Lehmann's bounds on two ¹Σ⁺ levels of BeH₃⁵⁺ (line with spacings R, 2R/3 and R, R = 1.25 bohr)

Two electrons move in the continuum around fixed nuclei: Be, H(1), H(2) and H(3) lie on a line in that order, with spacings R, 2R/3 and R, where R = 1.25. In atomic units Ĥ = h₁ + h₂ + 1/r₁₂, with h = −∇²/2 − 4/r_Be − 1/r_H(1) − 1/r_H(2) − 1/r_H(3). Energies omit the nuclear repulsion, 1/0.8333 + 1/1.25 + 4/1.25 + 1/2.0833 + 4/2.0833 + 4/3.3333 ≈ 8.800. The point group is C∞v, of whose rotations about the z axis only multiples of 45° are used to sort the states. In the sector ¹Σ⁺ (totally symmetric), the levels are E₀ ≤ E₁ ≤ …, with each multiplet counted once. Enclose the lowest few together.

Energy bounds are rounded outwards (lower ones and ρ down, upper ones up), and certified gaps are rounded up. The height above E₀ and its percentage come from the printed bounds.

The states of h below −1.55 are counted by the eigenvalues above 1 of its Birman–Schwinger kernel. Expanding that in 1540 Sturmians, with a bound on the rest, shows that eigenvalue number 19 is at most 0.96, so there are only 18: 8×σ + 4×π + δ. Gaussian orbitals |i⟩ approximate those, and 6×σ + δ + 2×π more allow for correlation. Bounds on their residuals prove h ≥ Σ eᵢ|i⟩⟨i| − 1.55(1 − P), where P projects on all 30. These are the main ones used below, with their radius about the centre of charge, their mean inverse distance from each kind of centre (which shows where they sit) and their e:

orbital | √⟨r²⟩ | ⟨1/r_Be⟩ | ⟨1/r_H(1)⟩ | ⟨1/r_H(2)⟩ | ⟨1/r_H(3)⟩ | e
1σ | 1.03 | 3.99 | 0.81 | 0.48 | 0.30 | −9.591
2σ | 0.991 | 0.88 | 1.64 | 1.13 | 0.50 | −4.651
3σ | 1.70 | 0.70 | 0.84 | 1.15 | 0.84 | −3.286
4σ | 2.0 | 1.06 | 0.53 | 0.40 | 0.28 | −3.100
5σ | 2.2 | 0.56 | 0.76 | 0.73 | 0.74 | −2.383
6σ | 2.4 | 0.54 | 0.59 | 0.55 | 0.69 | −2.046
7σ | 3.1 | 0.44 | 0.44 | 0.46 | 0.36 | −1.661

Without repulsion a configuration has its bare energy, the sum of its e. A state with an electron outside P is only known to lie above −9.591 − 1.55 = −11.141, a ceiling on every bound from these orbitals. Bazley's projection restores part of the repulsion: by Cauchy–Schwarz, 1/r₁₂ is at least the operator that is (Q r₁₂ Q)⁻¹ on a set Q of configurations and 0 elsewhere, so that replacement lowers every level.

Alone in Q, a configuration is lifted by 1/⟨r₁₂⟩, which is less than its true ⟨1/r₁₂⟩, while the others stay at their bare energies. The lowest few are:

sector | configuration | bare | ⟨r₁₂⟩ | bare + 1/⟨r₁₂⟩ | ⟨1/r₁₂⟩
¹Σ⁺ | (1σ)² | −9.591 − 9.591 = −19.182 | 0.5490 | −17.36 | 2.49
¹Σ⁺ | 1σ 2σ | −9.591 − 4.651 = −14.242 | 1.477 | −13.56 | 0.885
¹Σ⁺ | 1σ 3σ | −9.591 − 3.286 = −12.877 | 2.127 | −12.41 | 0.718
¹Σ⁺ | 1σ 4σ | −9.591 − 3.100 = −12.691 | 1.413 | −11.98 | 1.00
¹Σ⁺ | 1σ 5σ | −9.591 − 2.383 = −11.974 | 2.477 | −11.57 | 0.564
¹Σ⁺ | 1σ 6σ | −9.591 − 2.046 = −11.637 | 2.699 | −11.27 | 0.521
¹Σ⁺ | 1σ 7σ | −9.591 − 1.661 = −11.252 | 2.971 | −10.92 | 0.439

That projection supplies a ρ ≤ Eₙ. Take the lowest n Ritz functions ψ of K correlated Gaussians, with upper bounds λ and residuals r = (Ĥ − λ)ψ. If their matrix of (Ĥ − x)(Ĥ − ρ) has k negative eigenvalues, then at least k levels lie between x and ρ, so Eₙ₋ₖ > x. That is Lehmann's bound. Even with half its kinetic energy, h is certified to stay above −19.8. So with T the electrons' kinetic energy and any s > 0, Ĥ + c ≥ (T + s)/2 for c = 39.6 + s/2. Dividing the product by Ĥ + c gives a weighted bound, in which (ρ + c)μ takes the place of ‖r‖² when x is near λ, for a certified μ ≥ 2⟨r|(T + s)⁻¹|r⟩. For comparison, "one by one" estimates the gap from applying that to single functions from the top down, each taking as its ρ the better of the result for the level above and Bazley's bound on it.

¹Σ⁺ has 14·15/2 (σ⊗σ) + 6·7/2 (π⊗π) + 2·3/2 (δ⊗δ) = 129 configurations. With Q made from the lowest orbitals:

orbitals | size of Q | E₀ ≥ | E₁ ≥ | E₂ ≥
1 | 1 | −17.361 | −14.242 | −12.877
2 | 3 | −17.343 | −13.551 | −12.877
4 | 4 | −17.338 | −13.549 | −12.877
5 | 7 | −17.330 | −13.515 | −12.691
8 | 13 | −17.291 | −13.513 | −12.341
12 | 25 | −17.280 | −13.502 | −12.302
18 | 47 | −17.269 | −13.500 | −12.300
24 | 73 | −17.245 | −13.489 | −12.287
30 | 129 | −17.053 | −13.462 | −12.250

Take n = 2, ρ = −12.25, s = 10 and c = 44.6. In brackets is each Ritz value's gap to its weighted lower bound, with both rounded outwards:

K | λ₀ | λ₁ | seconds
8 | −16.767 (2.004) | −13.278 (4.601) | 0.2
16 | −16.818 (0.464) | −13.402 (1.619) | 0.4
32 | −16.843 (0.035) | −13.430 (0.469) | 0.9
64 | −16.8448 (0.0068) | −13.438 (0.055) | 2.6
128 | −16.84521 (0.00058) | −13.4397 (0.0052) | 8.9
256 | −16.845244 (0.000054) | −13.43986 (0.00053) | 32

At K = 256, the certified gaps compare with the estimates from the matrix's diagonal alone:

level | ‖r‖²/(ρ − λ) | unweighted gap | μ(ρ + c)/(ρ − λ) | weighted gap | one by one
E₀ | 1.61/4.595244 ≈ 0.35 | 0.36 | 7.62×10⁻⁶·32.35/4.595244 ≈ 5.4×10⁻⁵ | 0.000054 | 7.0×10⁻⁵
E₁ | 1.35/1.18986 ≈ 1.1 | 1.2 | 1.91×10⁻⁵·32.35/1.18986 ≈ 0.00052 | 0.00053 | 0.00052

level | leading configurations (uncertified) | best enclosure | height above E₀
E₀ | (1σ)² 98% | [−16.845298, −16.845244] | —
E₁ | 1σ 2σ 94% | [−13.44039, −13.43986] | [3.404854, 3.405438] (±0.0086%)